Stability against breakup of t t K⁻ π⁻

Four point charges move in continuous three-dimensional space, with H = Σ pᵢ²/2mᵢ + Σᵢ<ⱼ qᵢqⱼ/rᵢⱼ and ħ = 1. Particles 1 to 4 are t, t, K⁻, π⁻, with charges +1, +1, −1, −1 and masses 26.58, 26.58, 4.672, 1.321 in muon masses, so that energies are in muonic hartree. Only Coulomb forces act, and nothing decays. E is the bottom of the spectrum, at zero total momentum, with identical particles symmetric in space. Labels such as 13 name groups of particles. Is there a bound state, and by how much?

All bounds are rounded outwards (lower ones down, upper ones up), with T and the required −V rounded up. Percentages come from the printed numbers and, except the first trial function's, are rounded down.

By the HVZ theorem the continuum starts at the lowest breakup into two fragments. A trial energy proves binding only against lower bounds on those. A fragment with no attraction counts as 0, and a pair with attraction −g/r and ν = 1/mᵢ + 1/mⱼ has −g²/(2ν). Triples are bounded below by a verified local energy (Barta) or by their pairs. Upper bounds come from Gaussians or from their own breakups. Rounded outwards:
13 (t K⁻), 23: g = 1, ν = 1/26.58 + 1/4.672, energy [−1.98679, −1.98678]
14 (t π⁻), 24: g = 1, ν = 1/26.58 + 1/1.321, energy [−0.62923, −0.62922]
123 (t t K⁻): [−2.16482, −2.15737], at least 8.5% below its pair 13
124 (t t π⁻): [−0.71018, −0.70839], at least 12% below its pair 14
134 (t K⁻ π⁻), 234: [−1.98970, −1.98678], not shown to be below its pair 13

The breakups, up to symmetry, are:
fragments | their charges | energy
13 + 24 | 0, 0 | [−2.61602, −2.61600]
123 + 4 | +1, −1 | [−2.16482, −2.15737]
134 + 2 | −1, +1 | [−1.98970, −1.98678]
124 + 3 | +1, −1 | [−0.71018, −0.70839]
12 + 34 | +2, −2 | 0
The lowest is 13 + 24.

A first trial function is exp(−Σ aᵢⱼrᵢⱼ²), with a₁₃ = a₂₃ = 1.9, a₁₄ = a₂₄ = 0.20 and the rest zero. Its kinetic energy is (3/2)Σaν ≈ (3/2)(2 × 1.9 × 0.2517 + 2 × 0.20 × 0.7946) ≈ 1.911. Each ⟨1/r⟩ is √(8/(πΩ)), where Ω is the pair's resistance in a network of conductances aᵢⱼ: Ω₁₂ = 0.9524, Ω₁₃ = Ω₂₃ = 0.5013, Ω₁₄ = Ω₂₄ = 2.738, Ω₃₄ = 2.763. The potential energy is 1.635 − 2 × 2.254 − 2 × 0.9644 + 0.9600 ≈ −3.842. The total, about −1.931, is 26% short of −2.61602.

Sums of such Gaussians, symmetrized and with every aᵢⱼ locally optimized as a random search adds terms, under a growing cap on their widths, give in ball arithmetic the upper bounds U. Margins are relative, and rounded down.
Gaussians | U | margin below −2.61602 | seconds
1 | −2.307 | −11.9% | 0.04
3 | −2.618 | 0.0756% | 0.1
8 | −2.761 | 5.54% | 0.5
20 | −2.79812 | 6.96% | 1.3
60 | −2.80461 | 7.20% | 3.3
200 | −2.80510 | 7.22% | 15

U first passes −2.61602 with three Gaussians. The system is bound, by at least 0.189. A separate splitting of H into triples gives E ≥ −3.2461, so the binding energy is at most 0.631.

In the last trial state (⟨1/r⟩ is rounded so as to raise the energy, and ⟨r⟩ is uncertified):
pairs | qᵢqⱼ | ⟨1/r⟩ | ⟨r⟩ | ⟨r⟩ of the pair alone
12 | +1 | 1.5602 | 0.762 | –
13, 23 | −1 | 2.9244 | 0.556 | 0.377
14, 24 | −1 | 1.1618 | 1.25 | 1.19
34 | +1 | 1.0022 | 1.35 | –
Its potential energy is thus V ≤ −5.6100, and its kinetic energy is found to be T ≤ 5.6251/m₁ + 5.6251/m₂ + 8.1907/m₃ + 0.83053/m₄. For other masses the same state, best dilated, gives E ≤ −V²/(4T). That proves binding if it's below each breakup whose fragments don't have opposite charges, since a 1/r tail binds any that do. For example:
change | T | E ≤ | those breakups ≥ | verdict
m₁ × 0.8 | 2.8581 | −2.7528 | −2.6087 (14 + 23) | bound
m₁ × 1.25 | 2.7628 | −2.8478 | −2.6773 (13 + 24) | bound
m₃ × 0.8 | 3.2435 | −2.4257 | −2.2677 (13 + 24) | bound
m₃ × 1.25 | 2.4545 | −3.2055 | −3.0233 (13 + 24) | bound
m₄ × 0.8 | 2.9623 | −2.6560 | −2.4950 (13 + 24) | bound
m₄ × 1.25 | 2.6794 | −2.9364 | −2.7642 (13 + 24) | bound
m₁ and m₂ × 0.8 | 2.9110 | −2.7028 | −2.5371 (13 + 24) | bound
m₁ and m₂ × 1.25 | 2.7205 | −2.8921 | −2.6833 (13 + 24) | bound
At the original masses it's enough that −V ≥ 5.4180 > √(4 × 2.8052 × 2.61602). The repulsions add up to at most 2.563 and can only raise thresholds, so they could all be 7.4% stronger.

Suppose that only one level of the trial state's symmetry lay below ρ = −2.61602, which isn't proved. With the state's variance of 0.127 and ρ − U ≥ 0.189, Temple's inequality would give E ≥ −2.805106 − 0.127/0.189 ≥ −3.478, no better than −3.2461. A further calculation, which weights the residual by the inverse kinetic energy (Lehmann and Goerisch), would give −2.805621. Without the hypothesis, this shows only that some level lies between that value and ρ.